Interpolating in the repulsion: masses 1, 1 and ∞ and charges −1, −0.9 and 1.05

In the 3D continuum (ħ = 1), three particles with masses 1, 1 and ∞ and charges −1, −0.9 and 1.05 have
H = p₁²/2 + p₂²/2 + 0.9/r₁₂ − 1.05/r₁₃ − 0.945/r₂₃.
E is the bottom of the spectrum, with particle 3 fixed, with no exchange symmetry imposed.

Final and intermediate bounds are rounded outwards (lower ones down, upper ones up), with their coefficients rounded in the safe direction. Gaps come from the printed bounds.

1. Bazley's bound. Without 0.9/r₁₂ the ground state is exp(−1.05r₁₃ − 0.945r₂₃), at −0.55125 − 0.4465125 = −0.9977625, and the next level is 0.334884375 higher. That alone gives E ≥ −0.9978. The bare ground state has ⟨r₁₂⟩ = 3/2.1 + 3/1.89 − (3·1.05² + 7·1.05·0.945 + 3·0.945²)/(2·1.995³) ≤ 2.202, so by Cauchy–Schwarz 0.9/r₁₂ is at least 0.9/2.202 times its projector. That lifts this one state and leaves the next level where it is.
E ≥ −0.9977625 + min(0.9/2.202, 0.334884375) ≥ −0.6629. Let E(c) be the energy with c/r₁₂ as the repulsion. The same value −0.662878125 already bounds E(0.738), since 0.334884375·2.202 ≤ 0.738, so the rest of the repulsion has gone unused.

2. A coupling at which nothing binds. Below the threshold, the deeper atom's energy, E(c) would be an eigenvalue (HVZ theorem), with an eigenfunction ψ. Following Lieb, take the inner product of its equation with r₁₃ψ. The p₁² term is positive by Hardy's inequality, particle 2's atom minus E(c) is positive, and particle 1's attraction gives minus its coupling. Adding the same for r₂₃ψ, c⟨(r₁₃ + r₂₃)/r₁₂⟩ is less than the sum of the attractive couplings, and it is at least c by the triangle inequality. At c = 1.05 + 0.945 = 1.995 no eigenvalue can lie below the threshold, so E(1.995) = −0.55125.

3. Chords. E(c) is an infimum of linear functions, so it lies above its chords. More is true: after the best dilation a state has √(−⟨H⟩) = (net attraction)/(2√(kinetic energy)), which is linear in c, so their supremum √(−E) is convex and lies below its chords.
On the chord from c = 0 to 1.995, E = E(0.9) gives the far end the weight 0.9/1.995 = 60/133:
E ≥ −(73/133)·0.9977625 − (60/133)·0.55125 ≥ −0.7964,
E ≥ −((73/133)·√0.9977625 + (60/133)·√0.55125)² ≥ −0.7801.
On the chord from c = 0.738 to 1.995, E = E(0.9) gives the far end the weight (0.9 − 0.738)/(1.995 − 0.738) = 54/419:
E ≥ −(365/419)·0.662878125 − (54/419)·0.55125 ≥ −0.6485,
E ≥ −((365/419)·√0.662878125 + (54/419)·√0.55125)² ≥ −0.6480.

4. A trial state. Any state's mean energy bounds E from above. Put r₁₂ = x + y, r₁₃ = x + z, r₂₃ = y + z, with volume r₁₂r₁₃r₂₃ dx dy dz. For the weight exp(−αx − βy − γz), let Π = αβγ. In units of 1/Π³, the overlap (the integral of 1) is 2(α + β + γ)(αβ + αγ + βγ) − 4Π, and the integral of 1/r₁₂ is 2α²β² + (α + β + γ)Π. By parts, ψ = e^(−F) has ⟨p²⟩ = ⟨∇²F⟩/2. Between two exponentials with exponents a, b and a′, b′ at a particle, its p² gives (a + b)(a′ + b′) − (ab′ + a′b)(1 − cos θ), with θ the angle there, and the integral of 1 − cos θ₁ is 4α²(β + γ). Take ψ = φ + 0.8χ, with φ = exp(3r₁₂ − 9r₁₃ − 12r₂₃) and χ = exp(r₁₂ − 12r₁₃ − 4r₂₃).
φ² has (α, β, γ) = (12, 18, 42), Π = 9072 and overlap 2·72·1476 − 4·9072 = 176256. 1/r₁₂ gives 2·216² + 653184 = 746496, 1/r₁₃ gives 2·504² + 653184 = 1161216 and 1/r₂₃ gives 2·756² + 653184 = 1796256.
Then p₁² gives −3·746496 + 9·1161216 = 8211456 and p₂² gives −3·746496 + 12·1796256 = 19315584. The kinetic energy is (1/2)·8211456 + (1/2)·19315584 = 13763520 and the net attraction is −0.9·746496 + 1.05·1161216 + 0.945·1796256 = 2244892.32.
φχ has (α, β, γ) = (17, 12, 37), Π = 7548 and overlap 2·66·1277 − 4·7548 = 138372. 1/r₁₂ gives 2·204² + 498168 = 581400, 1/r₁₃ gives 2·629² + 498168 = 1289450 and 1/r₂₃ gives 2·444² + 498168 = 892440. The three 1 − cos θ give 56644, 31104 and 158804.
Then p₁² gives 66·138372 + 45·56644 = 11681532 and p₂² gives 27·138372 + 24·31104 = 4482540. The kinetic energy is (1/2)·11681532 + (1/2)·4482540 = 8082036 and the net attraction is −0.9·581400 + 1.05·1289450 + 0.945·892440 = 1674018.3.
χ² has (α, β, γ) = (22, 6, 32), Π = 4224 and overlap 2·60·1028 − 4·4224 = 106464. 1/r₁₂ gives 2·132² + 253440 = 288288, 1/r₁₃ gives 2·704² + 253440 = 1244672 and 1/r₂₃ gives 2·192² + 253440 = 327168.
Then p₁² gives −288288 + 12·1244672 = 14647776 and p₂² gives −288288 + 4·327168 = 1020384. The kinetic energy is (1/2)·14647776 + (1/2)·1020384 = 7834080 and the net attraction is −0.9·288288 + 1.05·1244672 + 0.945·327168 = 1356620.16.
Relative to φ², the other two have the weights 1.6·(756/629)³ ≈ 2.778008 and 0.64·(189/88)³ ≈ 6.340410. The sums are about 1235680 for the norm, 85886800 for the kinetic energy and 15496900 for the attraction.
Multiplying the exponents by λ gives ⟨H⟩ ≤ 69.506λ² − 12.541λ. At λ ≈ 0.09022, E ≤ −12.541²/(4·69.506) ≤ −0.5656.

Result: −0.6480 ≤ E ≤ −0.5656. Relative to the threshold's magnitude, 0.55125, the gaps are 78.4% (no repulsion), 17.7% (Bazley), 41.9% (chord from 0), 38.9% (its square-root form), 15.0% (chord from 0.738) and 14.9% (square-root chord from 0.738). A large basis gives −0.5685 (uncertified), 0.0795 above the lower bound and 0.0029 below the upper. The last particle's binding energy is between 0.0143 and 0.0968.

Second case. Three particles with masses 1, 1 and ∞ and charges −1, −0.8 and 1.05 have
H = p₁²/2 + p₂²/2 + 0.8/r₁₂ − 1.05/r₁₃ − 0.84/r₂₃.

1. Bazley's bound. Without 0.8/r₁₂ the ground state is exp(−1.05r₁₃ − 0.84r₂₃), at −0.55125 − 0.3528 = −0.90405, and the next level is 0.2646 higher. That alone gives E ≥ −0.9041. The bare ground state has ⟨r₁₂⟩ = 3/2.1 + 3/1.68 − (3·1.05² + 7·1.05·0.84 + 3·0.84²)/(2·1.89³) ≤ 2.356, so by Cauchy–Schwarz 0.8/r₁₂ is at least 0.8/2.356 times its projector.
E ≥ −0.90405 + min(0.8/2.356, 0.2646) ≥ −0.6395. The same value −0.63945 already bounds E(0.624), since 0.2646·2.356 ≤ 0.624, so the rest of the repulsion has gone unused.

2. A coupling at which nothing binds. At c = 1.05 + 0.84 = 1.89 no eigenvalue can lie below the threshold, so E(1.89) = −0.55125.

3. Chords.
On the chord from c = 0 to 1.89, E = E(0.8) gives the far end the weight 0.8/1.89 = 80/189:
E ≥ −(109/189)·0.90405 − (80/189)·0.55125 ≥ −0.7548,
E ≥ −((109/189)·√0.90405 + (80/189)·√0.55125)² ≥ −0.7442.
On the chord from c = 0.624 to 1.89, E = E(0.8) gives the far end the weight (0.8 − 0.624)/(1.89 − 0.624) = 88/633:
E ≥ −(545/633)·0.63945 − (88/633)·0.55125 ≥ −0.6272,
E ≥ −((545/633)·√0.63945 + (88/633)·√0.55125)² ≥ −0.6268.

4. A trial state. Take ψ = φ + 2χ/3, with φ = exp(2r₁₂ − 6r₁₃ − 6r₂₃) and χ = exp(−7r₁₃ − r₂₃).
φ² has (α, β, γ) = (8, 8, 24), Π = 1536 and overlap 2·40·448 − 4·1536 = 29696. 1/r₁₂ gives 2·64² + 61440 = 69632, 1/r₁₃ gives 2·192² + 61440 = 135168 and 1/r₂₃ gives 2·192² + 61440 = 135168.
Then p₁² gives −2·69632 + 6·135168 = 671744 and p₂² gives −2·69632 + 6·135168 = 671744. The kinetic energy is (1/2)·671744 + (1/2)·671744 = 671744 and the net attraction is −0.8·69632 + 1.05·135168 + 0.84·135168 = 199761.92.
φχ has (α, β, γ) = (11, 5, 20), Π = 1100 and overlap 2·36·375 − 4·1100 = 22600. 1/r₁₂ gives 2·55² + 39600 = 45650, 1/r₁₃ gives 2·220² + 39600 = 136400 and 1/r₂₃ gives 2·100² + 39600 = 59600. The three 1 − cos θ give 12100, 3100 and 25600.
Then p₁² gives 28·22600 + 14·12100 = 802200 and p₂² gives 4·22600 + 2·3100 = 96600. The kinetic energy is (1/2)·802200 + (1/2)·96600 = 449400 and the net attraction is −0.8·45650 + 1.05·136400 + 0.84·59600 = 156764.
χ² has (α, β, γ) = (14, 2, 16), Π = 448 and overlap 2·32·284 − 4·448 = 16384. 1/r₁₂ gives 2·28² + 14336 = 15904, 1/r₁₃ gives 2·224² + 14336 = 114688 and 1/r₂₃ gives 2·32² + 14336 = 16384.
Then p₁² gives 7·114688 = 802816 and p₂² gives 16384. The kinetic energy is (1/2)·802816 + (1/2)·16384 = 409600 and the net attraction is −0.8·15904 + 1.05·114688 + 0.84·16384 = 121461.76.
Relative to φ², the other two have the weights (4/3)·(384/275)³ ≈ 3.6302316 and (4/9)·(24/7)³ ≈ 17.912536. The sums are about 405218 for the norm, 9640140 for the kinetic energy and 2944540 for the attraction.
Multiplying the exponents by λ gives ⟨H⟩ ≤ 23.791λ² − 7.2665λ. At λ ≈ 0.1527, E ≤ −7.2665²/(4·23.791) ≤ −0.5548.

Result: −0.6268 ≤ E ≤ −0.5548. Relative to the threshold's magnitude, 0.55125, the gaps are 63.4% (no repulsion), 15.4% (Bazley), 36.3% (chord from 0), 34.4% (its square-root form), 13.1% (chord from 0.624) and 13.1% (square-root chord from 0.624). A large basis gives −0.5560 (uncertified). The last particle's binding energy is between 0.00355 and 0.0756.